A one-dimensional cluster A₄B with contact forces

The real line holds four bosons A of mass 9 and one particle B of mass 1. H = Σpᵢ²/2mᵢ + Σgᵢⱼδ(xᵢ − xⱼ) over ten pairs (ħ = 1), where g(AA) = −1 and g(AB) = −1. Is A₄B stable, and where is the bottom E of its spectrum?

Decimal bounds, including those on the margin of stability, are rounded outwards (lower ones down, upper ones up). Percentages come from the printed bounds.

A pair of reduced mass μ has the cusp exp(−κ|x|), with κ = −μg: κ(AA) = 1 × 9/2 = 9/2 and κ(AB) = 1 × 9/10 = 9/10. So A₂ is bound at −½ × 9/2 × 1 = −9/4 and AB is bound at −½ × 9/10 × 1 = −9/20.

Hall–Post: the internal kinetic energy is the sum of the pairs' relative ones with weights (mᵢ + mⱼ)/37, and each weight divides that pair's energy. That gives E ≥ −6 × (9/4)/(18/37) − 4 × (9/20)/(10/37) = −3441/100 = −34.4100.

Barta: E is at least the least Hψ/ψ of any positive ψ. The product ψ of the ten cusps cancels every δ, and decays in each gap at the rate a = Σκ of the pairs spanning it. With vᵢ = −∂ᵢ ln ψ/mᵢ, the three orderings up to reflection have
ordering | a | v | Hψ/ψ = −Σ½mv² | probability
AAAAB | 72/5, 99/5, 81/5, 18/5 | −8/5, −3/5, 2/5, 7/5, 18/5 | −288/25 − 81/50 − 18/25 − 441/50 − 162/25 = −729/25 | 88/119
AAABA | 72/5, 99/5, 81/5, 72/5 | −8/5, −3/5, 2/5, 9/5, 8/5 | −288/25 − 81/50 − 18/25 − 81/50 − 288/25 = −27 | 22/119
AABAA | 72/5, 99/5, 99/5, 72/5 | −8/5, −3/5, 0, 3/5, 8/5 | −288/25 − 81/50 − 81/50 − 288/25 = −657/25 | 9/119
The least value, in AAAAB, proves E ≥ −729/25 = −29.1600. The probabilities go as 1/Πa, halved for AABAA with no separate mirror image, and averaging gives E ≤ −999/35 ≤ −28.5428.

The v need not be a gradient. Squaring ∂ᵢ + mᵢvᵢ proves E ≥ −max Σ½mv² whenever the separation speeds of two neighbours, before and after their exchange, add up to at least −2g: 2 for AA and 2 for AB. The optimum rounds to this, with v reversed and negated in mirror images.
ordering | v | Σ½mv²
AAAAB | −1.6, −0.6, 0.4, 1.4, 3.43 | 28.56245
AAABA | −1.63, −0.63, 0.37, 1.71, 1.68 | 28.521
AABAA | −1.66, −0.66, 0, 0.66, 1.66 | 28.7208
In AAAAB, for instance, AA has 2 × 1 = 2 and AB has 2.03 − 0.03 = 2 with AAABA. Hence E ≥ −28.7208.

For an upper bound, let the rate in a gap depend freely on the two groups that it separates: a = 14.5 for A–A₃B, 3.4 for B–A₄, 19.9 for A₂–A₂B and 16.2 for AB–A₃.
ordering | probability | v | Σ½mv² | contacts Σga
AAAAB | 0.7519 | −29/18, −0.6, 37/90, 64/45, 3.4 | 28.94 | −14.5 − 19.9 − 16.2 − 3.4 = −54
AAABA | 0.1763 | −29/18, −0.6, 37/90, 1.7, 29/18 | 27.19 | −14.5 − 19.9 − 16.2 − 14.5 = −65.1
AABAA | 0.0718 | −29/18, −0.6, 0, 0.6, 29/18 | 26.60 | −14.5 − 19.9 − 19.9 − 14.5 = −68.8
The unrounded entries give E ≤ −28.5536, and sums of 3, 8 and 24 such functions, with identical particles told apart and then symmetrized, give −28.5551, −28.5562 and −28.5568 (3.5 s).

Against E ≤ −28.5568, relative gaps are 20% for Hall–Post, 2.1% for Barta and 0.032% for the unrounded v, whose bound is −28.5660 (50 ms). Uncertified, the optimum's multipliers (and the trial state) give probability 0.758 (0.751) to AAAAB, 0.172 (0.177) to AAABA and 0.070 (0.072) to AABAA, while ⟨δ⟩ is 7.69 (7.69) for AA and 2.75 (2.74) for AB.

The same bound on the fragments gives thresholds of −45/2 for B + A₄, at least −12.4844 for A + A₃B, −189/20 for AB + A₃ and at least −6.1123 for A₂ + A₂B. So A₄B is stable, by at least 6.0568 and at most 6.0660, against B + A₄.